The three lowest [3,1]S levels of four electrons on a many-valley donor of charge 18, by Lehmann's method

In an isotropic effective-mass model, four electrons with spin and valley labels are bound to a fixed charge Z = 18. In the continuum and in effective hartree, H = Σᵢ(pᵢ²/2 − 18/rᵢ) + Σᵢ<ⱼ 1/rᵢⱼ. The sector [3,1]S has an orbital function of Young symmetry [3,1] (three electrons can share an orbital, but not four), L = 0 and even parity, with multiplets at E₁ ≤ E₂ ≤ …. Enclose E₁, E₂ and E₃.

Bounds and ranges are rounded outwards (lower ends down, upper ends up), with c and η rounded up. Gaps and the last table's ranges come from the printed numbers.

For a large nuclear charge Z, first-order perturbation theory gives:
order as Z → ∞ | configuration | energy | at Z = 18
1 | 1s³2s | −(13/8)Z² + 2.4827Z | −481.81
2 | 1s³3s | −(14/9)Z² + 2.1677Z | −464.98
3 | 1s³4s | −(49/32)Z² + 2.0456Z | −459.30
4 | 1s³5s | −(38/25)Z² + 1.9864Z | −456.72

Lehmann's method needs a proved count of the [3,1]S levels below some ρ. Bazley's inequality 1/r₁₂ ≥ P(P r₁₂ P)⁻¹P gives solvable Hamiltonians below H, where P projects on pairs from a set of hydrogenic and compact Slater-type orbitals. All omitted orbitals of each l are lowered to the first of them (marked ≥) and feel no repulsion, so the lowest state that uses one is infinitely degenerate, and caps every bound.
orbitals | states | cap (core + omitted orbitals) | E₁ ≥ | E₂ ≥ | E₃ ≥ | E₄ ≥
no repulsion | – | – | −526.5 | −504 | −496.125 | −492.48
1s–5s | 105 | [3]S + ≥6s at −464.788 | −491.620 | −473.873 | −467.857 | −465.116
1s–5s + 2 compact | 246 | [3]S + ≥6s at −459.785 | −486.218 | −468.763 | −462.823 | −460.108
1s–5s + 5 compact | 673 | [3]S + ≥6s at −458.667 | −484.816 | −467.534 | −461.665 | −458.981
1s–6s + 9 compact | 2744 | [3]S + ≥7s at −457.129 | −484.254 | −467.070 | −461.240 | −458.573
1s–6s + 25 compact | 53951 | [3]S + ≥7s at −456.778 | −483.688 | −466.592 | −460.792 | −458.160

From above, 500 Gaussians exp(−Σ aᵢⱼ rᵢ·rⱼ), projected on [3,1]S, give E₁ ≤ −483.22654, E₂ ≤ −466.12997 and E₃ ≤ −460.3237. E₁ and E₂ are at least 16 apart; E₂ and E₃ are at least 5.3 apart; E₃ and E₄ are at least 2.1 apart. So exactly three levels lie below ρ = −458.160.

If (H − x)(H − ρ)/(H + c) is negative on a j-dimensional trial space, with H + c > 0, at least j levels lie between x and ρ. For normalized Ritz vectors ψᵢ with values Uᵢ, the inverse is needed only on Rᵢ = (H − Uᵢ)ψᵢ, and only from above (Goerisch). Split H into kinetic and potential energy, T + V. In this sector H ≥ −483.688, so a dilation gives 0.81T + V ≥ −483.688/0.81. Hence H + c ≥ 0.19(T + 40) for c = 605 ≥ 0.19 × 40 + 483.688/0.81. Heat kernels then give a matrix η ≥ ⟨Rᵢ,(T + 40)⁻¹Rⱼ⟩. As (ρ + c)/0.19 ≤ 773, level i loses about 773ηᵢᵢ/(ρ − Uᵢ) while that is well below the spacings. Otherwise a higher vector's loss can drag down the levels beneath it. The proved bounds solve the whole 3×3 problem, in ball arithmetic.
25 Gaussians (2.8 s):
  U₁ = −482.936, ‖R₁‖² = 13800, η₁₁ = 0.237, proved E₁ ≥ −524.9
  U₂ = −465.847, ‖R₂‖² = 16800, η₂₂ = 0.253, proved E₂ ≥ −490.0
  U₃ = −460.022, ‖R₃‖² = 23100, η₃₃ = 0.281, proved E₃ ≥ −486.7
70 Gaussians (12 s):
  U₁ = −483.205, ‖R₁‖² = 7010, loss ≈ 773 × 0.0192/25.0 = 0.59, proved E₁ ≥ −483.797
  U₂ = −466.108, ‖R₂‖² = 7290, loss ≈ 773 × 0.0203/7.95 = 2.0, proved E₂ ≥ −468.15
  U₃ = −460.303, ‖R₃‖² = 7250, loss ≈ 773 × 0.0193/2.14 = 7.0, proved E₃ ≥ −466.84
200 Gaussians (71 s):
  U₁ = −483.2254, ‖R₁‖² = 1930, loss ≈ 773 × 0.00123/25.1 = 0.038, proved E₁ ≥ −483.2632
  U₂ = −466.128, ‖R₂‖² = 1850, loss ≈ 773 × 0.00109/7.97 = 0.11, proved E₂ ≥ −466.235
  U₃ = −460.322, ‖R₃‖² = 1840, loss ≈ 773 × 0.00116/2.16 = 0.42, proved E₃ ≥ −460.733
500 Gaussians (470 s):
  U₁ = −483.22654, ‖R₁‖² = 525, loss ≈ 773 × 8.52×10⁻⁵/25.1 = 0.0026, proved E₁ ≥ −483.22918
  U₂ = −466.12997, ‖R₂‖² = 514, loss ≈ 773 × 8.96×10⁻⁵/7.97 = 0.0087, proved E₂ ≥ −466.13867
  U₃ = −460.3237, ‖R₃‖² = 511, loss ≈ 773 × 8.95×10⁻⁵/2.16 = 0.032, proved E₃ ≥ −460.3558

Lower bounds with 500 Gaussians, and gaps relative to binding energies of about 30.2, 13.1 and 7.27:
method | E₁ | E₂ | E₃
comparison Hamiltonian | −483.688 (1.5%) | −466.592 (3.5%) | −460.792 (6.4%)
Lehmann without the weight 1/(H + c) | −697 (708%) | −530.7 (493%) | −504.2 (604%)
one vector, ρ = the next comparison level | −483.23028 (0.012%) | −466.1428 (0.098%) | −460.3558 (0.44%)
one vector, ρ = the bound just proved for the level above | −483.23019 (0.012%) | −466.1419 (0.091%) | −460.3558 (0.44%)
all three vectors together | −483.22918 (0.0087%) | −466.13867 (0.066%) | −460.3558 (0.44%)
For E₁, moving ρ from −466.592 to −458.160 by including the higher vectors narrows the gap by a factor of 1.4.

The [3,1]S continuum starts at the lowest [3]S level of three electrons, which a separate calculation puts in [−453.0545, −453.0544]. The best enclosures follow, with each binding energy also written as 112.5/ν². The last two columns are the trial states', and uncertified.
i | Eᵢ | Eᵢ − E₁ | binding | ν | ⟨Σrᵢ⟩ | repulsion
1 | [−483.22918, −483.22654] | 0 | [30.1720, 30.1748] | [1.930874, 1.930965] | 0.636 | 41.85
2 | [−466.13867, −466.12997] | [17.087, 17.100] | [13.0754, 13.0843] | [2.93225, 2.93325] | 1.12 | 36.72
3 | [−460.3558, −460.3237] | [22.870, 22.906] | [7.269, 7.302] | [3.9251, 3.9341] | 1.81 | 34.78